Concavity in a coupling for the spin-1/2 XXZ model on a graph of five sites and seven bonds

The bonds ⟨ij⟩ are 1–2, 1–3, 1–4, 2–3, 2–4, 3–4, 4–5. H = Σ J [Δ SᵢᶻSⱼᶻ − SᵢˣSⱼˣ − SᵢʸSⱼʸ], in the sector whose total Sᶻ is N below its maximum. Bound the lowest eigenvalue E(Δ) over the whole range given, and at its midpoint the ground-state mean O of dH/dΔ, which is Σ J SᵢᶻSⱼᶻ.
  (a) N = 2; J = 4 on 4–5 and 8 elsewhere; −1/2 ≤ Δ ≤ 3/2
  (b) N = 2; J = 8 on 4–5 and 4 elsewhere; 1 ≤ Δ ≤ 5
  (c) N = 2; J = 4; 2 ≤ Δ ≤ 6
  (d) N = 2; J = 4; −1/2 ≤ Δ ≤ 3/2

Bounds are rounded outwards (lower ones down, upper ones up). Percentages come from the rounded numbers as printed.

(a) No off-diagonal element is positive, so by Perron–Frobenius some ground state is nonnegative and has every symmetry. Up to the site permutations (1 2 3) and (1 2), the amplitudes (with their weights) are ψ₁ on ↓↓↑↑↑ (3), ψ₂ on ↓↑↑↓↑ (3), ψ₃ on ↓↑↑↑↓ (3), ψ₄ on ↑↑↑↓↓ (1). The weight w counts the configurations that share an amplitude. H is symmetric for the squared norm Σ wψ², and ⟨H⟩ = Σ wψ(Hψ)/Σ wψ². On the amplitudes, H acts as
  (Hψ)₁ = (−8 − 3Δ)ψ₁ − 8ψ₂
  (Hψ)₂ = −8ψ₁ + (−8 − 5Δ)ψ₂ − 2ψ₃
  (Hψ)₃ = −2ψ₂ + (−8 − Δ)ψ₃ − 4ψ₄
  (Hψ)₄ = −12ψ₃ + Δψ₄

For any positive ψ, the lowest level is a weighted average of the entry-by-entry ratios Hψ/ψ, as the overlap of ψ with that nonnegative ground state shows. So the least ratio is a lower bound (Barta). Barta's bound at the two ends:
  at Δ = −1/2, ψ = (51, 51, 28, 24) gives Hψ = (−1479/2, −1489/2, −408, −348) and E ≥ −1489/102 ≥ −14.60
  at Δ = 3/2, ψ = (30, 37, 7, 4) gives Hψ = (−671, −1655/2, −313/2, −78) and E ≥ −671/30 ≥ −22.37
A minimum of linear functions is concave, so in between E lies above the chord through these bounds: E ≥ −16.5425 − 3.885Δ.

The trial state (10, 11, 3, 2) gives
  E ≤ [−5040 − 5742 − 486 − 72 + (−900 − 1815 − 27 + 4)Δ]/(300 + 363 + 27 + 4) = (−11340 − 2738Δ)/694,
so −18.485 ≤ E(1/2) ≤ −18.31. The midpoint's ground state is a trial state at both ends, so E(midpoint ± s) ≤ E(midpoint) ± sO. Thus (−22.37 + 18.31) ≤ O ≤ (−18.31 + 14.6), or −4.060 ≤ O ≤ −3.710. Numerically (uncertified) E(1/2) ≈ −18.313 and O ≈ −3.946, so the range is 8.9% of |O|.

(b) Now
  (Hψ)₁ = −4ψ₁ − 4ψ₂
  (Hψ)₂ = −4ψ₁ + (−4 − 4Δ)ψ₂ − 4ψ₃
  (Hψ)₃ = −4ψ₂ + (−4 − 2Δ)ψ₃ − 2ψ₄
  (Hψ)₄ = −6ψ₃ + 2Δψ₄

Barta's bound at the two ends:
  at Δ = 1, ψ = (26, 56, 39, 16) gives Hψ = (−328, −708, −490, −202) and E ≥ −177/14 ≥ −12.65
  at Δ = 5, ψ = (10, 55, 19, 4) gives Hψ = (−260, −1436, −494, −74) and E ≥ −1436/55 ≥ −26.11
The chord gives E ≥ −9.285 − 3.365Δ.

The trial state (4, 15, 7, 2) gives
  E ≤ [−912 − 4680 − 1932 − 84 + (−2700 − 294 + 8)Δ]/(48 + 675 + 147 + 4) = (−7608 − 2986Δ)/874,
so −19.380 ≤ E(3) ≤ −18.95. The ends then give (−26.11 + 18.95)/2 ≤ O ≤ (−18.95 + 12.65)/2, or −3.580 ≤ O ≤ −3.150. Numerically E(3) ≈ −18.957 and O ≈ −3.417, so the range is 13% of |O|.

(c) Now
  (Hψ)₁ = (−4 − Δ)ψ₁ − 4ψ₂
  (Hψ)₂ = −4ψ₁ + (−4 − 3Δ)ψ₂ − 2ψ₃
  (Hψ)₃ = −2ψ₂ + (−4 − Δ)ψ₃ − 2ψ₄
  (Hψ)₄ = −6ψ₃ + Δψ₄

Barta's bound at the two ends:
  at Δ = 2, ψ = (30, 52, 17, 7) gives Hψ = (−388, −674, −220, −88) and E ≥ −337/26 ≥ −12.97
  at Δ = 6, ψ = (17, 57, 9, 2) gives Hψ = (−398, −1340, −208, −42) and E ≥ −1340/57 ≥ −23.51
The chord gives E ≥ −7.7 − 2.635Δ.

The trial state (6, 15, 3, 1) gives
  E ≤ [−1512 − 4050 − 396 − 18 + (−108 − 2025 − 27 + 1)Δ]/(108 + 675 + 27 + 1) = (−5976 − 2159Δ)/811,
so −18.240 ≤ E(4) ≤ −18.01. The ends then give (−23.51 + 18.01)/2 ≤ O ≤ (−18.01 + 12.97)/2, or −2.750 ≤ O ≤ −2.520. Numerically E(4) ≈ −18.019 and O ≈ −2.658, so the range is 8.7% of |O|.

(d) Now
  (Hψ)₁ = (−4 − Δ)ψ₁ − 4ψ₂
  (Hψ)₂ = −4ψ₁ + (−4 − 3Δ)ψ₂ − 2ψ₃
  (Hψ)₃ = −2ψ₂ + (−4 − Δ)ψ₃ − 2ψ₄
  (Hψ)₄ = −6ψ₃ + Δψ₄

Barta's bound at the two ends:
  at Δ = −1/2, ψ = (44, 47, 36, 30) gives Hψ = (−342, −731/2, −280, −231) and E ≥ −70/9 ≥ −7.78
  at Δ = 3/2, ψ = (33, 52, 20, 10) gives Hψ = (−779/2, −614, −234, −105) and E ≥ −307/26 ≥ −11.81
The chord gives E ≥ −8.7875 − 2.015Δ.

The trial state (11, 14, 7, 4) gives
  E ≤ [−3300 − 4788 − 1344 − 168 + (−363 − 1764 − 147 + 16)Δ]/(363 + 588 + 147 + 16) = (−9600 − 2258Δ)/1114,
so −9.795 ≤ E(1/2) ≤ −9.63. The ends then give (−11.81 + 9.63) ≤ O ≤ (−9.63 + 7.78), or −2.180 ≤ O ≤ −1.850. Numerically E(1/2) ≈ −9.631 and O ≈ −2.024, so the range is 16% of |O|.